Density-matrix bounds for silanol (H₃SiOH) as the orbital space grows

The model geometry is Cs, with these bond lengths in Å: Si–O 1.66; O–H1 0.96; Si–H2, Si–H3 1.49; Si–H4 1.48. Angles: H4–Si–O 106°, H2–Si–O 112°, H1–O–Si 120°. Dihedrals: H2–Si–O–H1 61°, H4–Si–O–H1 180°. H(M) is the Coulomb Hamiltonian of 10 electrons in the 5 highest filled orbitals of restricted Hartree–Fock/cc-pVDZ and the first M − 5 of their MP2 natural virtual orbitals, with 8 inner orbitals (7 a′, 1 a″) kept full. This finite model is defined by its integrals in double precision, and its lower bounds say nothing about the continuum.

Orbitals (Cs labels; main atomic weights; outer means beyond the valence shells):
1 (a′): σ(O–H, Si–H); O 2p 37%, H2/H3 1s 20%, Si 3s 14%
2 (a″): mixed; O 2p 64%, Si 3p 22%
3 (a′): σ(Si–O, Si–H4); O 2p 65%, Si 3p 17%
4 (a′): σ(Si–H4); H4 1s 33%, Si 3p 28%, H2/H3 1s 21%
5 (a″): σ(Si–H2, Si–H3); H2/H3 1s 49%, O 2p 31%
6 (a′), 7 (a″): partly outer O p
8 (a′): σ*(Si–O, O–H, Si–H); Si 3s 32%, O 2p 15%, H1 1s 13%, non-valence 11%
9 (a′): σ*(Si–O, Si–H); Si 3p 46%, H2/H3 1s 21%
10 (a′), 11 (a″): partly outer

E(M) is its lowest singlet eigenvalue, in millihartree (mEh) from the Hartree–Fock determinant Φ, at −366.1524 hartree. How tight are the lower bounds at M = 7, 8, 9, 10 and 11, and does a bound for one space hold in the next?

Energy bounds are rounded outwards (lower ones down, upper ones up), and the tabulated MP2, CCSD and CCSD(T) energies towards E. The gaps and percentages that follow come from the printed numbers.

⟨H⟩ is linear in the one- and two-electron density matrices (the moments), so its minimum under conditions that every state obeys is a lower bound, here certified in interval arithmetic. The minimizing moments are called the optimum. With annihilators a, occupations n = a†a and their total N, ⟨B†B⟩ ≥ 0 for any linear combination B of monomials aa (D), a†a† (Q) or a†a (G). For aaa (T1) or a†aa (T2), the three-electron terms cancel in ⟨B†B + BB†⟩ ≥ 0. The moments are spin-invariant, and obey the sum rules ⟨X(N − 10)⟩ = ⟨XS_z⟩ = 0 for X = 1 or a†a.

The MP2 occupations of orbitals 6 to 11 are 0.017, 0.017, 0.010, 0.0089, 0.0076, 0.0069. Full CI gives the trial states Ψ, which are numerically exact.
M | determinants | totally symmetric singlet functions | distinct moments | E ≤
7 | C(7,5)² = 441 | 104 | 353 | −37.5015
8 | C(8,5)² = 3,136 | 606 | 583 | −51.7022
9 | C(9,5)² = 15,876 | 2,688 | 918 | −62.6650
10 | C(10,5)² = 63,504 | 9,800 | 1,391 | −74.493
11 | C(11,5)² = 213,444 | 30,632 | 1,969 | −86.89

Lower bounds, each with its gap over the correlation energy −E(M) and its seconds (– was not run):
M | DQ | DQG | DQG+T1 | DQG+T1+T2
7 | −122.3 (226%, 0.05) | −38.084 (1.6%, 0.1) | −37.928 (1.1%, 0.2) | −37.5573 (0.15%, 1.8)
8 | −270 (422%, 0.1) | −54.03 (4.5%, 0.2) | −53.007 (2.5%, 0.7) | −51.7904 (0.17%, 4.7)
9 | −364 (481%, 0.5) | −71.13 (14%, 0.8) | −65.55 (4.6%, 1.8) | −62.8292 (0.26%, 14)
10 | −834 (1020%, 0.9) | −88.65 (19%, 1.3) | −78.68 (5.6%, 4.1) | −74.723 (0.31%, 41)
11 | −1004 (1055%, 2.2) | −104.67 (20%, 3.4) | −92.65 (6.6%, 7.8) | –

At M = 7 (moments are uncertified), the DQG optimum violates T1, for example on orbitals 2 [mixed], 3 [σ(Si–O, Si–H4)], 5 [σ(Si–H2, Si–H3)] and 6, 7 [partly outer O p]. Take B₁ = a₅↑a₂↓a₂↑, B₂ = a₇↑a₆↓a₃↑, B₃ = a₇↓a₇↑a₅↑ and B₄ = a₇↓a₇↑a₂↑, with {B₁†, B₂} = 0 (braces are anticommutators).
rounded mean of | Ψ | DQG
{B₁†, B₁} = n₂↑n₂↓n₅↑ + (1−n₂↑)(1−n₂↓)(1−n₅↑) = 1 − n₂↑ − n₂↓ − n₅↑ + n₂↑n₂↓ + n₂↑n₅↑ + n₂↓n₅↑ | 0.989262 | 0.989274
{B₂†, B₂} = n₃↑n₆↓n₇↑ + (1−n₃↑)(1−n₆↓)(1−n₇↑) | 0.003990 | 0.003981
{B₃†, B₃} = n₅↑n₇↑n₇↓ + (1−n₅↑)(1−n₇↑)(1−n₇↓) | 0.002938 | 0.003041
{B₄†, B₄} = n₂↑n₇↑n₇↓ + (1−n₂↑)(1−n₇↑)(1−n₇↓) | 0.001773 | 0.001932
{B₁†, B₃} = [n₅↑ + (1−n₅↑)]a†₂↑a†₂↓a₇↓a₇↑ = a†₂↑a†₂↓a₇↓a₇↑ | −0.044092 | −0.046231
{B₁†, B₄} = [n₂↑ + (1−n₂↑)]a†₂↓a†₅↑a₇↓a₇↑ = a†₂↓a†₅↑a₇↓a₇↑ | 0.027161 | 0.026507
{B₂†, B₃} = −[n₇↑ + (1−n₇↑)]a†₃↑a†₆↓a₇↓a₅↑ = −a†₃↑a†₆↓a₇↓a₅↑ | −0.000475 | −0.000580
{B₂†, B₄} = −[n₇↑ + (1−n₇↑)]a†₃↑a†₆↓a₇↓a₂↑ = −a†₃↑a†₆↓a₇↓a₂↑ | −0.000532 | −0.000707
{B₃†, B₄} = [n₇↑n₇↓ − (1−n₇↑)(1−n₇↓)]a†₅↑a₂↑ = −(1 − n₇↑ − n₇↓)a†₅↑a₂↑ | −0.002013 | −0.002136
For B = B₁ + 10B₂ + 33B₃ + 28B₄, the last column gives ⟨B†B + BB†⟩ = 0.989274 + 100×0.003981 + 1089×0.003041 + 784×0.001932 − 66×0.046231 + 56×0.026507 − 660×0.000580 − 560×0.000707 − 1848×0.002136 = −0.079191, against 0.257276 in Ψ. Alone, this 4×4 block gains next to nothing.

At M = 7, the DQG optimum violates T2, for example on orbitals 2 [mixed], 3 [σ(Si–O, Si–H4)], 5 [σ(Si–H2, Si–H3)] and 6, 7 [partly outer O p]. Take B₁ = a†₇↓a₇↑a₆↑, B₂ = a†₃↓a₇↑a₅↑ and B₃ = a†₃↓a₇↑a₂↑.
rounded mean of | Ψ | DQG
{B₁†, B₁} = n₆↑n₇↑(1−n₇↓) + (1−n₆↑)(1−n₇↑)n₇↓ = n₇↓ + n₆↑n₇↑ − n₆↑n₇↓ − n₇↑n₇↓ | 0.00306 | 0.00319
{B₂†, B₂} = (1−n₃↓)n₅↑n₇↑ + n₃↓(1−n₅↑)(1−n₇↑) | 0.00120 | 0.00109
{B₃†, B₃} = n₂↑(1−n₃↓)n₇↑ + (1−n₂↑)n₃↓(1−n₇↑) | 0.00080 | 0.00078
{B₁†, B₂} = [n₇↑ + (1−n₇↑)]a†₃↓a†₆↑a₇↓a₅↑ = a†₃↓a†₆↑a₇↓a₅↑ | −0.00039 | −0.00057
{B₁†, B₃} = [n₇↑ + (1−n₇↑)]a†₃↓a†₆↑a₇↓a₂↑ = a†₃↓a†₆↑a₇↓a₂↑ | −0.00044 | −0.00070
{B₂†, B₃} = [(1−n₃↓)n₇↑ − n₃↓(1−n₇↑)]a†₅↑a₂↑ = −(n₃↓ − n₇↑)a†₅↑a₂↑ | −0.00082 | −0.00085
For B = B₁ + 2B₂ + 2B₃, the last column gives ⟨B†B + BB†⟩ = 0.00319 + 4×0.00109 + 4×0.00078 − 4×0.00057 − 4×0.00070 − 8×0.00085 = −0.00121, against 0.00118 in Ψ. Alone, this 3×3 block gives E ≥ −38.079, closing 0.9% of the gap.

At M = 8, the DQG optimum violates T1, for example on orbitals 2 [mixed], 3 [σ(Si–O, Si–H4)], 5 [σ(Si–H2, Si–H3)] and 7 [partly outer O p]. Take B₁ = a₇↑a₅↑a₃↑ and B₂ = a₇↑a₃↑a₂↑.
rounded mean of | Ψ | DQG
{B₁†, B₁} = n₃↑n₅↑n₇↑ + (1−n₃↑)(1−n₅↑)(1−n₇↑) = 1 − n₃↑ − n₅↑ − n₇↑ + n₃↑n₅↑ + n₃↑n₇↑ + n₅↑n₇↑ | 0.00475 | 0.00440
{B₂†, B₂} = n₂↑n₃↑n₇↑ + (1−n₂↑)(1−n₃↑)(1−n₇↑) | 0.00322 | 0.00264
{B₁†, B₂} = −[n₃↑n₇↑ − (1−n₃↑)(1−n₇↑)]a†₅↑a₂↑ = (1 − n₃↑ − n₇↑)a†₅↑a₂↑ | 0.00356 | 0.00374
In the last column the cross term's size exceeds the Cauchy–Schwarz limit √(0.00440×0.00264) = 0.00341. For B = B₁ − B₂, ⟨B†B + BB†⟩ = 0.00440 + 0.00264 − 2×0.00374 = −0.00044, against 0.00085 in Ψ. Alone, this 2×2 block gives E ≥ −54.01, closing 0.9% of the gap.

At M = 8, the DQG optimum violates T2, for example on orbitals 2 [mixed], 5 [σ(Si–H2, Si–H3)] and 6, 7 [partly outer O p]. Take B₁ = a†₆↓a₇↑a₅↑ and B₂ = a†₆↓a₇↑a₂↑.
rounded mean of | Ψ | DQG
{B₁†, B₁} = n₅↑(1−n₆↓)n₇↑ + (1−n₅↑)n₆↓(1−n₇↑) = n₆↓ − n₅↑n₆↓ + n₅↑n₇↑ − n₆↓n₇↑ | 0.00429 | 0.00350
{B₂†, B₂} = n₂↑(1−n₆↓)n₇↑ + (1−n₂↑)n₆↓(1−n₇↑) | 0.00283 | 0.00203
{B₁†, B₂} = [(1−n₆↓)n₇↑ − n₆↓(1−n₇↑)]a†₅↑a₂↑ = −(n₆↓ − n₇↑)a†₅↑a₂↑ | −0.00309 | −0.00310
In the last column the cross term's size exceeds the Cauchy–Schwarz limit √(0.00350×0.00203) = 0.00267. For B = B₁ + B₂, ⟨B†B + BB†⟩ = 0.00350 + 0.00203 − 2×0.00310 = −0.00067, against 0.00094 in Ψ. Alone, this 2×2 block gains next to nothing.

The best bounds enclose the fall in E at each step. The last two columns name the first trial state that lies below the smaller space's lower bound.
step | at least | at most | undercuts DQG | undercuts DQ
7 → 8 | −37.5573 − (−51.7022) = 14.1449 | −37.5015 − (−51.7904) = 14.2889 | M = 8 | none here
8 → 9 | −51.7904 − (−62.6650) = 10.8746 | −51.7022 − (−62.8292) = 11.127 | M = 9 | none here
9 → 10 | −62.8292 − (−74.493) = 11.6638 | −62.6650 − (−74.723) = 12.058 | M = 10 | none here
10 → 11 | −74.723 − (−86.89) = 12.167 | −74.493 − (−92.65) = 18.157 | none here | none here
So a bound does not carry over: the best one for M = 7, 8, 9 or 10 is provably false in the next space.

Floating-point approximations, and the side of E(M) on which the bounds put them:
M | MP2 | CCSD | CCSD(T)
7 | −32.3 above | −37.22 above | −37.437 above
8 | −47.2 above | −51.29 above | −51.587 above
9 | −56.6 above | −62.15 above | −62.503 above
10 | −65.0 above | −73.89 above | −74.298 above
11 | −73.9 above | −86.08 above | −86.64 above
With all 39 virtual orbitals, MP2 gives −169.5.